Concavity in a coupling for Rydberg atoms with blockade on a graph of six sites and nine bonds

The bonds ⟨ij⟩ are 1–2, 1–3, 2–3, 2–4, 2–5, 2–6, 3–4, 3–5, 3–6. Each atom is 0 or 1 (excited, at energy δ), and bonded atoms are never both excited. Each allowed flip has amplitude −g. Bound the lowest eigenvalue E(δ) over the whole range given, and at its midpoint the ground-state mean O of dH/dδ, which is the number of excited sites.
  (a) g = 1; −9 ≤ δ ≤ −3
  (b) g = 2; 0 ≤ δ ≤ 2
  (c) g = 1 on sites 2, 3 and 2 elsewhere; −4 ≤ δ ≤ 0
  (d) g = 1; −1 ≤ δ ≤ 1

Bounds are rounded outwards (lower ones down, upper ones up). Percentages come from the rounded numbers as printed.

(a) No off-diagonal element is positive, so by Perron–Frobenius some ground state is nonnegative and has every symmetry. Up to the site permutations (1 4 5 6), (1 4) and (2 3), the amplitudes (with their weights) are ψ₁ on 000000 (1), ψ₂ on 100000 (4), ψ₃ on 010000 (2), ψ₄ on 100100 (6), ψ₅ on 100110 (4), ψ₆ on 100111 (1). The weight w counts the configurations that share an amplitude. H is symmetric for the squared norm Σ wψ², and ⟨H⟩ = Σ wψ(Hψ)/Σ wψ². On the amplitudes, H acts as
  (Hψ)₁ = −4ψ₂ − 2ψ₃
  (Hψ)₂ = −ψ₁ + δψ₂ − 3ψ₄
  (Hψ)₃ = −ψ₁ + δψ₃
  (Hψ)₄ = −2ψ₂ + 2δψ₄ − 2ψ₅
  (Hψ)₅ = −3ψ₄ + 3δψ₅ − ψ₆
  (Hψ)₆ = −4ψ₅ + 4δψ₆

For any positive ψ, the lowest level is a weighted average of the entry-by-entry ratios Hψ/ψ, as the overlap of ψ with that nonnegative ground state shows. So the least ratio is a lower bound (Barta). Barta's bound at the two ends:
  at δ = −9, ψ = (1, 1, 1, 1, 6, 53) gives Hψ = (−6, −13, −10, −32, −218, −1932) and E ≥ −1932/53 ≥ −36.46
  at δ = −3, ψ = (1, 2, 1, 5, 16, 52) gives Hψ = (−10, −22, −4, −66, −211, −688) and E ≥ −172/13 ≥ −13.24
A minimum of linear functions is concave, so in between E lies above the chord through these bounds: E ≥ −1.63 + 3.87δ.

The trial state (0, 0, 0, 0, 2, 13) gives
  E ≤ [−104 − 104 + (48 + 676)δ]/(16 + 169) = (−208 + 724δ)/185,
so −24.850 ≤ E(−6) ≤ −24.6. The midpoint's ground state is a trial state at both ends, so E(midpoint ± s) ≤ E(midpoint) ± sO. Thus (−13.24 + 24.6)/3 ≤ O ≤ (−24.6 + 36.46)/3, or 3.786 ≤ O ≤ 3.954. Numerically (uncertified) E(−6) ≈ −24.649 and O ≈ 3.897, so the range is 4.3% of |O|.

(b) Now
  (Hψ)₁ = −8ψ₂ − 4ψ₃
  (Hψ)₂ = −2ψ₁ + δψ₂ − 6ψ₄
  (Hψ)₃ = −2ψ₁ + δψ₃
  (Hψ)₄ = −4ψ₂ + 2δψ₄ − 4ψ₅
  (Hψ)₅ = −6ψ₄ + 3δψ₅ − 2ψ₆
  (Hψ)₆ = −8ψ₅ + 4δψ₆

Barta's bound at the two ends:
  at δ = 0, ψ = (44, 39, 11, 38, 38, 38) gives Hψ = (−356, −316, −88, −308, −304, −304) and E ≥ −154/19 ≥ −8.11
  at δ = 2, ψ = (50, 26, 14, 15, 9, 6) gives Hψ = (−264, −138, −72, −80, −48, −24) and E ≥ −16/3 ≥ −5.34
The chord gives E ≥ −8.11 + 1.385δ.

The trial state (11, 7, 3, 5, 4, 3) gives
  E ≤ [−748 − 1456 − 132 − 1320 − 576 − 96 + (196 + 18 + 300 + 192 + 36)δ]/(121 + 196 + 18 + 150 + 64 + 9) = (−4328 + 742δ)/558,
so −6.725 ≤ E(1) ≤ −6.42. The ends then give (−5.34 + 6.42) ≤ O ≤ (−6.42 + 8.11), or 1.080 ≤ O ≤ 1.690. Numerically E(1) ≈ −6.434 and O ≈ 1.368, so the range is 45% of |O|.

(c) Now
  (Hψ)₁ = −8ψ₂ − 2ψ₃
  (Hψ)₂ = −2ψ₁ + δψ₂ − 6ψ₄
  (Hψ)₃ = −ψ₁ + δψ₃
  (Hψ)₄ = −4ψ₂ + 2δψ₄ − 4ψ₅
  (Hψ)₅ = −6ψ₄ + 3δψ₅ − 2ψ₆
  (Hψ)₆ = −8ψ₅ + 4δψ₆

Barta's bound at the two ends:
  at δ = −4, ψ = (2, 4, 1, 9, 21, 50) gives Hψ = (−34, −74, −6, −172, −406, −968) and E ≥ −19.36
  at δ = 0, ψ = (40, 39, 5, 39, 39, 39) gives Hψ = (−322, −314, −40, −312, −312, −312) and E ≥ −314/39 ≥ −8.06
The chord gives E ≥ −8.06 + 2.825δ.

The trial state (2, 3, 0, 5, 8, 13) gives
  E ≤ [−48 − 408 − 1320 − 1792 − 832 + (36 + 300 + 768 + 676)δ]/(4 + 36 + 150 + 256 + 169) = (−4400 + 1780δ)/615,
so −13.710 ≤ E(−2) ≤ −12.94. The ends then give (−8.06 + 12.94)/2 ≤ O ≤ (−12.94 + 19.36)/2, or 2.440 ≤ O ≤ 3.210. Numerically E(−2) ≈ −12.945 and O ≈ 2.893, so the range is 27% of |O|.

(d) Now
  (Hψ)₁ = −4ψ₂ − 2ψ₃
  (Hψ)₂ = −ψ₁ + δψ₂ − 3ψ₄
  (Hψ)₃ = −ψ₁ + δψ₃
  (Hψ)₄ = −2ψ₂ + 2δψ₄ − 2ψ₅
  (Hψ)₅ = −3ψ₄ + 3δψ₅ − ψ₆
  (Hψ)₆ = −4ψ₅ + 4δψ₆

Barta's bound at the two ends:
  at δ = −1, ψ = (7, 10, 2, 16, 26, 42) gives Hψ = (−44, −65, −9, −104, −168, −272) and E ≥ −13/2 = −6.5
  at δ = 1, ψ = (50, 26, 14, 15, 9, 6) gives Hψ = (−132, −69, −36, −40, −24, −12) and E ≥ −8/3 ≥ −2.67
The chord gives E ≥ −4.585 + 1.915δ.

The trial state (8, 7, 2, 7, 7, 7) gives
  E ≤ [−256 − 812 − 32 − 1176 − 784 − 196 + (196 + 8 + 588 + 588 + 196)δ]/(64 + 196 + 8 + 294 + 196 + 49) = (−3256 + 1576δ)/807,
so −4.585 ≤ E(0) ≤ −4.03. The ends then give (−2.67 + 4.03) ≤ O ≤ (−4.03 + 6.5), or 1.360 ≤ O ≤ 2.470. Numerically E(0) ≈ −4.036 and O ≈ 1.918, so the range is 58% of |O|.